Quantum bond vibrations in a C₁₈H₁₂⁺ skeleton with four six-membered rings

In a Su–Schrieffer–Heeger model without Coulomb terms, 17 π electrons in all, each of spin ½, move on 18 carbon atoms, bonded along 1–2–3–4–5–6–7–8–9–10–1, 4–9, 5–14–13–12–11–6, 12–18–17–16–15–13. The one-electron matrix h has −t on each of the 21 bonds, and each t is the coordinate of its own untruncated oscillator, with the potential (t − 1)²/κ and the quantum ω. In units of an unstrained bond's hopping, κ = 0.8 and ω = 0.05. Enclose the ground energy E, counted from the free oscillators' zero-point energy.

Bounds are rounded outwards (lower ones down, upper ones up), and both terms of a bond's energy are rounded so as to lower it. The tables' gaps come from the printed numbers.

At t = 1, det(x + h) = (x − 1)(x + 1)(x¹⁶ − 20x¹⁴ + 160x¹² − 663x¹⁰ + 1540x⁸ − 2018x⁶ + 1412x⁴ − 456x² + 49). The occupied Hückel levels are −2.485, −2.176, −1.755, −1.480, −1.323, −1.166, −1.000, −0.715, −0.452, the last singly, which before rounding give −24.649. A Lewis structure that doubles 1–10, 2–3, 4–9, 5–14, 6–11, 7–8, 12–18, 13–15, at t = 1.8, gives E ≤ −8·2.8 = −22.4.

At any geometry the electrons' energy is at least −tr|X| − μ, with X = h − μ, and tr|X| ≤ tr(A + XA⁻¹X)/2 for every matrix A > 0. That is quadratic in the t's, so H lies above a set of softened harmonic oscillators. For μ = 0 and a diagonal A, each atom adds −A/2. A bond gains −ct², with c the mean of 1/A on its two atoms, and its ground energy is −c/(1 − κc) + (ω/2)(√(1 − κc) − 1).
A = 2.3, as in McClelland's bound, gives E ≥ −18·1.15 − 21(0.6667 + 0.0049) = −34.8036. Better, take A = 2.2 on the twelve atoms with two bonds and 2.6 on the six atoms with three bonds:
seven bonds of type 2–2: c = 5/11, 1 − κc = 7/11, energy −0.7143 − 0.0051
ten bonds of type 2–3: c = 60/143, 1 − κc = 95/143, energy −0.6316 − 0.0047
four bonds of type 3–3: c = 5/13, 1 − κc = 9/13, energy −0.5556 − 0.0042
So E ≥ −(12·2.2 + 6·2.6)/2 − 7·0.7194 − 10·0.6363 − 4·0.5598 = −34.638.

From above, relaxing the bonds to t = 1 + κp, with p the bond order, moves the levels to −3.59, −3.19, −2.62, −2.20, −1.96, −1.72, −1.45, −1.13, −0.70, at an elastic cost of 5.887. From the unrounded levels, that determinant gives E ≤ −30.525, and mixing in states with one phonon and one electron–hole pair gives E ≤ −30.568 (20 ms). The tables give upper minus lower bound relative to the upper bound's gain over Hückel, here 5.919. The choice A = |X|, with μ at the Fermi level, makes the inequality exact at one geometry, but here μ lies on the half-filled level, so |X| is singular. The first two rows are worked above, and the last bound is a separate certificate with a full matrix A.
A | E ≥ | gap
a number | −34.8036 | 72%
by number of bonds | −34.638 | 69%
optimized (50 ms) | −30.877 | 5.2%

The optimized A leaves frequencies of 0.21 to 0.80 times ω. Against the determinant it loses 0.352, 37% of that in the potential's minimum and 63% in zero-point energy, while the phonon admixture gains 0.043. Uncertified:
bonds | relaxed t | mean t in the lower bound
1–2 | 1.46 | 1.47
1–10 | 1.59 | 1.58
2–3 | 1.57 | 1.56
3–4 | 1.47 | 1.47
4–5 | 1.35 | 1.35
4–9 | 1.42 | 1.42
5–6 | 1.41 | 1.40
5–14 | 1.51 | 1.50
6–7, 8–9 | 1.42 | 1.41
6–11 | 1.45 | 1.46
7–8 | 1.57 | 1.58
9–10 | 1.43 | 1.44
11–12, 13–15 | 1.46 | 1.45
12–13 | 1.40 | 1.40
12–18 | 1.44 | 1.43
13–14 | 1.42 | 1.43
15–16 | 1.53 | 1.54
16–17 | 1.50 | 1.49
17–18 | 1.55 | 1.55

one change | range of relaxed t | E ≥, optimized A | E ≤ | gap
ω = 0.03 | as above | −30.786 | −30.551 | 4.0%
ω = 0.3 | as above | −31.772 | −30.743 | 17%
ω = 0.5 | as above | −32.371 | −30.855 | 24%
ω = 1 | as above | −33.714 | −31.076 | 41%
κ = 0.1 | 1.05 to 1.07 | −25.460 | −25.389 | 9.6%
κ = 0.2 | 1.09 to 1.14 | −26.241 | −26.130 | 7.5%
κ = 0.3 | 1.14 to 1.22 | −27.016 | −26.870 | 6.6%
κ = 1.2 | 1.51 to 1.90 | −33.981 | −33.526 | 5.1%
κ = 1.5 | 1.63 to 2.15 | −36.337 | −35.746 | 5.3%